Two-sided bounds for a Dirac particle in the Gaussian well

In the continuum in three dimensions (ħ = c = 1, unit mass), the radial Dirac equations are G′ + κG/r = (1 + E − V)F and F′ − κF/r = (1 − E + V)G, with V = −0.8e^(−0.005r²). Bound the lowest level above −1 for κ = −1 (1s1/2), κ = −2 (2p3/2) and κ = 1 (2p1/2). Errors are relative to the binding energy 1 − E.

Bounds are rounded outwards (lower ones down, upper ones up). Errors come from the printed numbers.

Eliminating F shows that Q = ∫[(G′ + κG/r)²/(1 + E − V) + (1 − E + V)G²] dr vanishes on an eigenfunction. Its denominator is positive for E > −1, as V ≤ 0. Completing the square with any guess y(r) for −F/G gives Q ≥ ∫(1 + y²)(L − E)G² dr, where L = V + (1 − y² + y′ − 2κy/r)/(1 + y²). So E ≥ inf L. Since Q falls as E rises, any G with Q < 0 at a trial energy under 1 puts a level below it (Talman's minimax). Averages are taken in G². From a simple start, and with coefficients from convex optimization, each step adds the term that does best and can be rounded and proved in interval arithmetic, with near ties going to the shorter formula. A few of the others, picked by rank, are compared with it, using unrounded and uncertified optima. The tables give L at a few radii, the lower bound's error, and the time to round and prove it. Errors are measured from the middle of a validated node count's interval.

Take κ = −1 (1s1/2).
1. With y = 0.15, L = V + (0.9775 + 0.3/r)/1.0225 ≥ 0.287, tightest at r ≈ 3.4.
2. Adding r/√(100 + r²) removes 87% of the error. That gain would be 95% as large with e^(−0.1r) and 33% with r/(25 + r²). The constant drops out. With y = 0.44r/√(100 + r²), y′ + 2y/r = 0.88(150 + r²)/(100 + r²)^(3/2) and L ≥ 0.3233, tightest at r ≈ 4.0.
3. Adding r/√(25 + r²) removes 64% of the error. That gain would be 98% as large with r/(100 + r²) and 2.5% with r/(0.25 + r²). With y = 0.62r/√(100 + r²) − 0.0986r/√(25 + r²), y′ + 2y/r = 1.24(150 + r²)/(100 + r²)^(3/2) − 0.0986(75 + 2r²)/(25 + r²)^(3/2) and L ≥ 0.3268, tightest at r ≈ 0 and 4.8.
4. Adding r/(25 + r²) removes 75% of the error. That gain would be 73% as large with r/(10 + r) and 45% with r/√(0.04 + r²). With y = 1.3r/√(100 + r²) − 0.74r/√(25 + r²) + 1.531r/(25 + r²), y′ + 2y/r = 2.6(150 + r²)/(100 + r²)^(3/2) − 0.74(75 + 2r²)/(25 + r²)^(3/2) + 1.531(75 + r²)/(25 + r²)² and L ≥ 0.32826, tightest at r ≈ 2.5 and 5.7.
A node count gives 0.3287406 < E < 0.3287407.
step | L(0.8) | L(2.1) | L(3.7) | L(5.6) | L(8) | error | time
1 | 0.525 | 0.313 | 0.288 | 0.324 | 0.412 | 6.2% | 10 ms
2 | 0.3312 | 0.3276 | 0.3235 | 0.3291 | 0.3620 | 0.81% | 60 ms
3 | 0.3272 | 0.3283 | 0.3276 | 0.3275 | 0.3440 | 0.29% | 0.1 s
4 | 0.32933 | 0.32833 | 0.32853 | 0.32828 | 0.33324 | 0.072% | 0.2 s
G = r e^(−0.38r) has ⟨V⟩ ≈ −0.72622 and ⟨0.38²/(1.344 − V)⟩ ≈ 0.06986, whose sum is below −0.656, so E ≤ 0.344 (2.3%). G = r e^(−1.13√(r² + 144)) has ⟨V⟩ ≈ −0.73514937 and ⟨(1.13r/√(144 + r²))²/(1.328752 − V)⟩ ≈ 0.06390092, whose sum is below −0.671248, so E ≤ 0.328752 (0.0017%). The Schrödinger equation gives about 0.329420, rest mass included, which these bounds exclude even without the node count.

Take κ = −2 (2p3/2).
1. With y = 0.2, L = V + (0.96 + 0.8/r)/1.04 ≥ 0.37, tightest at r ≈ 4.8.
2. Adding r/(400 + r²) removes 89% of the error. That gain would be 91% as large with r e^(−0.5r). The constant drops out. With y = 17.4r/(400 + r²), y′ + 4y/r = 17.4(2000 + 3r²)/(400 + r²)² and L ≥ 0.4052, tightest at r ≈ 5.4.
3. Adding r/(100 + r²) removes 74% of the error. That gain would be 97% as large with r/√(100 + r²). With y = 22.4r/(400 + r²) − 1.43r/(100 + r²), y′ + 4y/r = 22.4(2000 + 3r²)/(400 + r²)² − 1.43(500 + 3r²)/(100 + r²)² and L ≥ 0.4083, tightest at r ≈ 6.1.
A node count gives 0.40937284 < E < 0.40937285.
step | L(2) | L(3.4) | L(5.1) | L(7) | L(10) | error | time
1 | 0.524 | 0.394 | 0.371 | 0.407 | 0.515 | 6.7% | 20 ms
2 | 0.4140 | 0.4092 | 0.4053 | 0.4094 | 0.4415 | 0.71% | 50 ms
3 | 0.4090 | 0.4093 | 0.4086 | 0.4088 | 0.4219 | 0.18% | 0.1 s
G = r² e^(−0.47r) has ⟨V⟩ ≈ −0.68262 and ⟨0.47²/(1.423 − V)⟩ ≈ 0.10512, whose sum is below −0.577, so E ≤ 0.423 (2.3%). G = r² e^(−1.38√(r² + 225)) has ⟨V⟩ ≈ −0.693284910 and ⟨(1.38r/√(225 + r²))²/(1.409376 − V)⟩ ≈ 0.102660838, whose sum is below −0.590624, so E ≤ 0.409376 (0.00053%).

Take κ = 1 (2p1/2).
1. With y = −1.38/r + 0.2, y′ − 2y/r = 4.14/r² − 0.4/r and L ≥ 0.367, tightest at r ≈ 4.9.
2. Adding r/(400 + r²) removes 95% of the error. That gain would be 99% as large with e^(−0.1r). With y = −1.28/r − 0.05 + 19.42r/(400 + r²), y′ − 2y/r = 3.84/r² + 0.1/r − 19.42(400 + 3r²)/(400 + r²)² and L ≥ 0.4031, tightest at r ≈ 2.6 and 6.2.
3. Adding r e^(−0.5r) removes 77% of the error. That gain would be 95% as large with r/(100 + r²). With y = −1.26/r − 0.16 + 25.42r/(400 + r²) + 0.0874r e^(−0.5r), y′ − 2y/r = 3.78/r² + 0.32/r − 25.42(400 + 3r²)/(400 + r²)² − 0.0437(2 + r)e^(−0.5r) and L ≥ 0.40447, tightest at r ≈ 3.8 and 7.2.
A node count gives 0.40488628 < E < 0.40488630.
step | L(1) | L(3.2) | L(4.9) | L(6.9) | L(10) | error | time
1 | 0.603 | 0.404 | 0.367 | 0.398 | 0.509 | 6.4% | 90 ms
2 | 0.4335 | 0.4037 | 0.4039 | 0.4037 | 0.4243 | 0.30% | 0.1 s
3 | 0.41072 | 0.40461 | 0.40469 | 0.40450 | 0.41104 | 0.070% | 0.3 s
G = r² e^(−0.47r) has ⟨V⟩ ≈ −0.68262 and ⟨(3/r − 0.47)²/(1.419 − V)⟩ ≈ 0.10072, whose sum is below −0.581, so E ≤ 0.419 (2.4%). G = r² e^(−1.38√(r² + 225)) has ⟨V⟩ ≈ −0.693284910 and ⟨(3/r − 1.38r/√(225 + r²))²/(1.40489 − V)⟩ ≈ 0.098174162, whose sum is below −0.59511, so E ≤ 0.40489 (0.00062%).

Without the node counts, the best bounds above put E(−2) − E(−1) between 0.0795 and 0.0812, and E(1) − E(−2) between −0.0050 and −0.0034, which fixes the sign of this spin–orbit splitting.